A particle in a wavy disc with the harmonic 2

A hard wall follows (0.8ρ cos t, ρ sin t), with ρ = 1 − 0.15 cos 2t. Bound the lowest eigenvalue λ of the continuum −∇² inside.

Bounds, including those on the sums u and v, are rounded outwards (lower ones down, upper ones up). Percentages come from the printed bounds.

The area is 0.809π, so Faber–Krahn gives λ ≥ 7.148. In polar coordinates, these two sums solve −∇²ψ = k²ψ exactly, for k = 2.83 and 2.86:

u = J₀(2.83r) − 0.75 J₂(2.83r) cos 2θ − 0.21 J₄(2.83r) cos 4θ − 0.99 J₆(2.83r) cos 6θ
v = J₀(2.86r) − 0.74 J₂(2.86r) cos 2θ − 0.21 J₄(2.86r) cos 4θ − 0.93 J₆(2.86r) cos 6θ

Along the part of the wall that symmetry doesn't repeat, with each term rounded to four decimals and left out if that gives zero:

t | r, θ | u on the wall | v on the wall
0° | 0.680, 0.0° | 0.2676 − 0.2517 − 0.0062 − 0.0010 = 0.0087 | 0.2558 − 0.2518 − 0.0065 − 0.0010 = −0.0035
7.5° | 0.687, 9.3° | 0.2556 − 0.2418 − 0.0051 − 0.0006 = 0.0081 | 0.2436 − 0.2419 − 0.0053 − 0.0006 = −0.0042
15° | 0.709, 18.5° | 0.2200 − 0.2121 − 0.0020 + 0.0004 = 0.0063 | 0.2078 − 0.2121 − 0.0021 + 0.0004 = −0.0060
22.5° | 0.744, 27.4° | 0.1634 − 0.1627 + 0.0029 + 0.0015 = 0.0051 | 0.1508 − 0.1625 + 0.0030 + 0.0015 = −0.0072
30° | 0.790, 35.8° | 0.0901 − 0.0950 + 0.0085 + 0.0018 = 0.0054 | 0.0771 − 0.0948 + 0.0088 + 0.0018 = −0.0071
37.5° | 0.845, 43.8° | 0.0066 − 0.0134 + 0.0133 + 0.0004 = 0.0069 | −0.0066 − 0.0134 + 0.0138 + 0.0004 = −0.0058
45° | 0.906, 51.3° | −0.0790 + 0.0748 + 0.0152 − 0.0030 = 0.0080 | −0.0920 + 0.0744 + 0.0157 − 0.0029 = −0.0048
52.5° | 0.967, 58.5° | −0.1585 + 0.1605 + 0.0123 − 0.0068 = 0.0075 | −0.1708 + 0.1592 + 0.0127 − 0.0068 = −0.0057
60° | 1.025, 65.2° | −0.2251 + 0.2350 + 0.0040 − 0.0081 = 0.0058 | −0.2365 + 0.2324 + 0.0041 − 0.0080 = −0.0080
67.5° | 1.077, 71.7° | −0.2754 + 0.2927 − 0.0083 − 0.0042 = 0.0048 | −0.2856 + 0.2887 − 0.0086 − 0.0042 = −0.0097
75° | 1.116, 77.9° | −0.3091 + 0.3318 − 0.0215 + 0.0044 = 0.0056 | −0.3182 + 0.3266 − 0.0221 + 0.0044 = −0.0093
82.5° | 1.141, 84.0° | −0.3279 + 0.3537 − 0.0315 + 0.0135 = 0.0078 | −0.3362 + 0.3476 − 0.0324 + 0.0134 = −0.0076
90° | 1.150, 90.0° | −0.3338 + 0.3607 − 0.0352 + 0.0173 = 0.0090 | −0.3418 + 0.3543 − 0.0363 + 0.0172 = −0.0066

A fine grid with a bound on the second derivative proves u ≥ 0.0046 and v ≤ −0.0034 on the whole wall. As v(0) = 1, a nodal domain of v lies inside, so λ ≤ 2.86² = 8.1796. If u were negative somewhere inside, that nodal domain would have the level 2.83², and so by Faber–Krahn an area of at least 0.7220π. For r ≤ 0.3, |Jₘ(x)| ≤ (x/2)ᵐ/m! gives u ≥ J₀(0.849) − 0.068 > 0. The remaining area 0.719π is too small. So u is positive, and by Barta λ ≥ 2.83² = 8.0089. Linear programs for the coefficients, which must leave a margin for the gaps in the grid, give:

highest order | lower | upper | gap/upper | time
0 | 4.3 | 12.6 | 66% | 0.2 s
2 | 7.92 | 8.29 | 4.5% | 0.2 s
4 | 8.02 | 8.17 | 1.8% | 0.5 s
8 | 8.087 | 8.105 | 0.22% | 0.6 s
14 | 8.0952 | 8.0970 | 0.022% | 0.9 s

The best lower bound, 8.0952, beats Faber–Krahn by 13%.